Weighted clusters for the SU(4) Heisenberg model on the pyrochlore lattice

SU(4) spins, each with four colours, sit on the infinite pyrochlore lattice (corner-sharing tetrahedra). Its 3D cell has four sites (A1 to A4), and A2(0,0,−1) is A2 shifted by (0,0,−1) cells. Each cell's twelve bonds are equivalent, with J = 1: A1–A2, A1–A2(0,0,−1), A1–A3, A1–A3(1,0,0), A1–A4, A1–A4(0,1,0), A2–A3, A2–A3(1,0,1), A2–A4, A2–A4(0,1,1), A3–A4, A3–A4(−1,1,0).
H = Σ J Pᵢⱼ counts each bond once. Pᵢⱼ swaps two sites' colours. Bound the ground-state energy per site, e.

Bounds are rounded outwards (lower ones down, upper ones up), and a tiny safety margin can shift even round values. Gaps and percentages come from the printed numbers.

Let p be the mean of ⟨P⟩ over the bonds. Then e = 3p. The contents of Young diagrams with at most four rows show 6p ≥ −3 on a six-arm star (A1, A2, A3, A4, A2(0,0,−1), A3(1,0,0), A4(0,1,0)). Multiplying by 0.5 gives e ≥ −1.5000.

Any state bounds e from above. These repeat a unit along the given cell vectors, perhaps with commuting or disjoint gates on top, so that interval arithmetic can evaluate them on the infinite lattice.
optimized unit | repeated by | e ≤
four unentangled spins | (1,0,0) (0,1,0) (0,0,1) | 10⁻⁶
two 8-site clusters | (1,1,1) (1,−1,1) (1,−1,−1) | −1.1403
one 8-site cluster joined by four 2-site gates | (1,0,0) (1,−1,1) (0,1,1) | −1.1403

For Anderson's cluster bound, spread one cell's total coupling, 12 for p, over the matching terms in a cluster, to make an operator W. Averaged over its symmetry copies, ⟨W⟩ = 4e in the ground state, so e ≥ λ/4 for its lowest eigenvalue λ. The weights can be tuned, and other terms added with weights that cancel over equivalent places, since neither changes that average. These are five of 30 clusters tried with tuned weights, each the best trade-off of bound and simplicity in its size range, except II, picked as a weaker contrast:
I, A1 with four of its six neighbours: A1, A2(0,0,−1), A3(1,0,0), A4(0,1,0), A2
II, a hexagon: A1, A2, A3(1,0,1), A1(1,0,1), A2(1,0,0), A3(1,0,0)
III, A1 with its six neighbours: A1, A2, A3, A4, A2(0,0,−1), A3(1,0,0), A4(0,1,0)
IV, A1 with its six neighbours and one further site: A1, A2(0,0,−1), A3(1,0,0), A4(0,1,0), A2, A3, A4, A1(0,0,−1)
V, a bond with its eight neighbours: A1, A2, A3, A4, A1(0,0,1), A2(0,0,−1), A3(1,0,0), A4(0,1,0), A3(1,0,1), A4(0,1,1)

The table has certified lower bounds on e, with the number of free weights in brackets. The gap is from a row's best bound to the best trial state's energy, relative to 1.8903, that state's depth below the infinite-temperature energy 0.75.
cluster | sites | bonds | equal weights | tuned weights | added pair terms | added three-site terms | gap | seconds
I | 5 | 7 | −2.5715 | −2.1620 (4) | none free | −2.1620 (6) | 54% | 0.1
II | 6 | 6 | −2.3028 | none free | none free | none free | 61% | <0.1
III | 7 | 12 | −2.2501 | −1.5001 (1) | none free | −1.5001 (2) | 19% | 0.4
IV | 8 | 13 | −2.2371 | −1.5001 (8) | −1.5001 (13) | −1.5001 (34) | 19% | 0.9
V | 10 | 18 | −2.1317 | −1.4912 (6) | −1.4911 (9) | not run | 19% | 7
On V, tuned weights close 65% of the gap from −2.1317 and added pair terms 0.010%. The 5 sites of I beat the 6 of II by 0.1408.

Number the sites of III from 1 to 7. Each row's terms share its weight evenly.
for | terms | equal weight | mean in a ground state of that W | tuned weight
p | 1–2, 1–3, 1–4, 1–5, 1–6, 1–7 | 6 | −0.500 | 12
p | 2–3, 2–4, 3–4, 5–6, 5–7, 6–7 | 6 | −1.000 | 0
Equal weights let p be −1.000 on 2–3 but −0.500 on the equivalent 1–2. Tuning gives these two terms the weights 0 and 2.0, and both means become −0.500 in a mixture of the tuned W's lowest states. For the Young diagrams [2,2,2,1], [3,2,1,1], [4,1,1,1], [3,3,1], [4,2,1], W's lowest levels are −6.0000, −6.0000, −6.0000, −4.0000, −4.0000, and no other sector goes below the least of them. With these rounded weights, interval Cholesky factorization proves W ≥ −6.0001, so e ≥ −1.5001.

The best lower bound is the table's entry for V with added pair terms, whose certificate isn't printed. So −1.4911 ≤ e ≤ −1.1403, which is 1.1403 to 1.4911 below the unentangled state's 0.